Torsional levels of 3-methyl-3-buten-2-one

Let φ be the O–C–C–C(also bonded to H and H) dihedral angle of 3-methyl-3-buten-2-one (SMILES C=C(C)C(C)=O). In cm⁻¹, on 2π-periodic functions,

H = −F d²/dφ² + V, F = 0.656, V = 1111 + 297 cos φ − 769 cos 2φ + 39 cos 3φ + 52 cos 4φ + 58 cos 5φ.

V was fitted to MP2/def2-TZVP energies along a relaxed scan (rms error 10 cm⁻¹), and F to the inverse reduced moment of inertia; the rounded numbers define H. Let E₀ < E₁ < … be the levels whose states are even in φ. Bound the ground level E₀ and the spacings above it, and find what they prove about the shape of 3-methyl-3-buten-2-one. All claims are about this model, not about experiment.

Bounds, including derived ones, the tabulated min U and any figure marked "at least", are rounded outwards (lower ones down, upper ones up). Percentages come from the printed numbers.

Between 0° and 180°, V peaks at 84° (1958.8). The well at 0° has V = 788.000 and V″ = 146.000, so its harmonic quantum is √(2·0.656·146.000) = 13.840 and its harmonic ground level 794.920. The well at 180° has V = 0.000 and V″ = 4342.00, so its harmonic quantum is √(2·0.656·4342.00) = 75.477 and its harmonic ground level 37.739.

For any S(φ), Barta's inequality with exp S gives E₀ ≥ min U, where U = V − 0.656(S″ + S′²). A cosine series S makes U a polynomial in cos φ, whose minimum is checked by Sturm's theorem.

S = −51.6 cos φ gives U ≈ 237.68 + 263.15 cos φ + 104.32 cos 2φ + 39.00 cos 3φ + 52.00 cos 4φ + 58.00 cos 5φ, with the minima 280 at 57°, 37.70 at 119° and 33.85 at 180°.

S = −33.83814 cos φ + 5.78328 cos 2φ gives a U with the minima 781 at 5°, 37.37316 at 171° and 37.37315 at 180°.

S = −51.64779 cos φ − 1.349004 cos 2φ − 1.19124 cos 3φ gives a U with the minima 37.37460 at 46°, 37.37423 at 171° and 37.37424 at 180°.

cosines in S | best min U found | distance to the upper bound 37.375240, relative to the zero-point energy 37.4 | time
1 | 33.8 | 9.6% | 100 ms
2 | 37.3731 | 0.0057% | 100 ms
3 | 37.3742 | 0.0028% | 200 ms
4 | 37.375219 | 5.6×10⁻⁵% | 300 ms

Excited levels need another argument. Keep cos mφ for m ≤ M. Within the omitted waves H ≥ 0.656m², and only the first 5 of them couple back, so a finite matrix bounds every level from below. That floor passes E₆ only from m ≈ √(799.1/0.656) = 34.9. The upper ends are Ritz values, and the results after this table use M = 64. Rows that would repeat the one above are left out.

M | E₀ | E₆ | time
8 | [−187, 66] | [128, 1533] | 8 ms
16 | [−54, 39] | [289, 942] | 10 ms
24 | [37.355, 37.380] | [513, 859] | 20 ms
32 | [37.375235, 37.375243] | [666, 800] | 30 ms
40 | [37.375239, 37.375240] | [799.130711, 799.130712] | 40 ms

In this table Barta's bound with 4 cosines is passed at M = 32. The lowest harmonic level, 37.739, is too high by at least 0.36.

With E₁ in [183.9677, 183.9678], the spacing E₁ − E₀ is 146.59 to 146.60. The same truncation works in the other sector, where the bounds are subtracted before rounding. Among sin mφ, the lowest level is 74.022 to 74.023 above E₀. E₀ is about 1921.4 below the lowest peak, at 84°.

Which levels belong to the well at 0°? A Ritz vector's residual, over the certified distance to the neighbouring levels, bounds the error in any probability (Davis–Kahan), here by 2×10⁻⁷. The weights from 0° to 84°, with its symmetric images, are:

level | energy | weight
E₀ | [37.375239, 37.375240] | ≤ 0.001
E₁ | [183.9677, 183.9678] | ≤ 0.001
E₂ | [324.7866, 324.7867] | ≤ 0.001
E₃ | [459.9297, 459.9298] | ≤ 0.001
E₄ | [589.5400, 589.5401] | ≤ 0.001
E₅ | [713.8093, 713.8094] | ≤ 0.001
E₆ | [799.130711, 799.130712] | ≥ 0.999

So E₆ is the first of these levels to lie mostly in that range, and it is below the well's rim, 1958.8. That conformer of 3-methyl-3-buten-2-one is 761.75 to 761.76 cm⁻¹ above the ground level. Against the well at 180°, the minima alone would say 788.00, and the harmonic levels 757.18.

Gaps and ratios use the printed bounds unless stated. Intermediate decimals and uncertified values are each rounded from full precision, but the harmonic levels and the differences between wells use the printed ones.